TM gap above band 5 of a square photonic crystal of round rods, with plane group p4mm

Light in the plane of an infinite crystal obeys −∇²E = (2πν)² εE, for the field perpendicular to the plane, where ν is 1 over the vacuum wavelength. The cell is spanned by perpendicular vectors of length 1. With centres in fractional coordinates, ε = 12 in discs of radius 0.07 centred at (0.2, 1/2), (1/2, 0.2), (1/2, 0.8) and (0.8, 1/2); and ε = 1 elsewhere. Bound max ν₅(k) and min ν₆(k) over the Brillouin zone.

Bounds, including that on |k|, are rounded outwards (lower ones down, upper ones up). So are the percentages that bound gap/midgap, which come from the printed bounds on ν.

Wave vectors are listed in the reciprocal basis, so exp(2πi G·r) is periodic for integers G = (h, j), and |G|² = h² + j². The discs fill f = 4×π×0.07² ≈ 0.06158 of the cell. So ε has mean 1.677 and Fourier coefficients 11 × f F S, where F = 2J₁(x)/x at x = 2π|G| × radius, and S is the mean of exp(−2πi G·r) over the centres. These are the first few, with each entry calculated from unrounded values:

G | G² | x | F | S | coefficient
(1, 0) | 1 | 0.44 | 0.976 | −0.345 | −0.228
(1, 1) | 2 | 0.62 | 0.952 | −0.309 | −0.199
(2, 0) | 4 | 0.88 | 0.906 | 0.095 | 0.059
(2, 1) | 5 | 0.98 | 0.884 | 0.559 | 0.335
(2, 2) | 8 | 1.24 | 0.819 | −0.809 | −0.449
(3, 0) | 9 | 1.32 | 0.798 | −0.905 | −0.489
(3, 1) | 10 | 1.39 | 0.777 | 0.25 | 0.132

Write [g] for a function's matrix in the kept plane waves. Ritz's method, with [ε], gives upper bounds. By Cauchy–Schwarz, multiplication by a positive g is at least the operator that is [1/g]⁻¹ on those waves and 0 on the rest. Apply that to g = c − ε, with a constant c > 12. The omitted waves then decouple and see ε = c. So replacing [ε] by c − [1/g]⁻¹ gives lower bounds, so long as each omitted wave has |k + G|² ≥ cν².

Symmetry and time reversal leave 1/8 of the zone, a triangle with corners Γ = (0, 0), X = (1/2, 0) and M = (1/2, 1/2). There |k| ≤ 0.708, so c = (least omitted |G| − 0.708)²/1.25², rounded down, serves up to ν = 1.25. Where a coarse search puts the edges:

waves | next G² | c | ν₅ at Γ | ν₆ at X | time
13 | 5 | 1.49 | ≤ 0.905, no lower bound | ≤ 1.088, no lower bound | 4 ms
45 | 16 | 6.93 | ≤ 0.871, no lower bound | ≤ 1.083, no lower bound | 6 ms
137 | 45 | 23 | [0.847, 0.859] | [1.048, 1.075] | 37 ms
349 | 113 | 63 | [0.8553, 0.8573] | [1.0664, 1.0694] | 0.3 s

With 349 waves, the symmetry points and corners have:

k | vacuum ν² | ν₅ | ν₆
Γ | 0, 1 (×4), 2 (×4) | [0.855, 0.858] | [1.108, 1.112]
X | 1/4 (×2), 5/4 (×4) | [0.829, 0.832] | [1.066, 1.070]
M | 1/2 (×4), 5/2 (×8) | [0.719, 0.727] | [1.169, 1.173]

The quadratic form is convex in k. So on a triangle, the top Ritz value in the centre's five lowest states is greatest at a corner, and bounds ν₅ from above. Five triangles give ν₅ ≤ 0.8743:

corners | its ν there
Γ, (1/4, 0), (1/8, 1/8) | 0.8743, 0.8604, 0.8557
(1/8, 1/8), (1/4, 0), (1/4, 1/4) | 0.8539, 0.8645, 0.8239
(1/4, 0), X, (1/4, 1/4) | 0.8607, 0.8536, 0.8313
(1/4, 1/4), X, (1/2, 1/4) | 0.8175, 0.8696, 0.7742
(1/4, 1/4), (1/2, 1/4), M | 0.8228, 0.7703, 0.7378

For ν₆, take the lower-bound form, replace it by its tangent in k at the centre, and add a large penalty, of rank five, on its own five lowest states there. The least eigenvalue is then at most ν₆², and concave in k, so it's least at a corner. Five triangles give ν₆ ≥ 1.0404:

corners | its ν there
Γ, (1/4, 0), (1/4, 1/4) | 1.0689, 1.0729, 1.0696
(1/4, 0), X, (1/4, 1/4) | 1.0700, 1.0404, 1.0916
(1/4, 1/4), (3/8, 1/8), (1/2, 1/4) | 1.1055, 1.0805, 1.1129
(1/4, 1/4), (1/2, 1/4), M | 1.0888, 1.1146, 1.1499
(3/8, 1/8), X, (1/2, 1/4) | 1.0842, 1.0415, 1.1043

Now bisect the worst cell repeatedly, each half keeping its parent's bound if that is better.

triangles | max ν₅ ≤ | min ν₆ ≥ | gap/midgap ≥ | time
1 + 1 | 0.9711 | 0.9633 | not proved | 0.1 s
5 + 5 | 0.8743 | 1.0404 | 17.3% | 0.6 s
20 + 20 | 0.8577 | 1.0659 | 21.6% | 2.3 s
80 + 80 | 0.8573 | 1.0664 | 21.7% | 9.4 s

So 0.8573 < ν < 1.0664 has no TM mode. Conversely ν₅ ≥ 0.8553 at Γ and ν₆ ≤ 1.0694 at X, which encloses both edges and limits the ratio to 22.3%. Before rounding, the cutoff's uncertainty in those two levels makes up nearly all of the enclosures' combined width. Those two Ritz states hold 25% and 15% of their electric energy where ε = 12.

TE modes fill this gap: band 4 runs from below 0.682 at M to above 1.012 at X and band 5 runs from below 0.95 at Γ to above 1.249 at M.

With 145 waves and other sizes:

radius | max ν₅ | min ν₆
0.055 | [0.866, 0.897] | [1.079, 1.104]
0.065 | [0.848, 0.870] | [1.048, 1.087]
0.075 | [0.833, 0.850] | [1.005, 1.056]
0.085 | [0.817, 0.834] | [0.952, 1.008]

Raising ε anywhere lowers every frequency, so 0.897 < ν < 0.952 stays free of TM modes even if each radius errs independently by up to 0.015.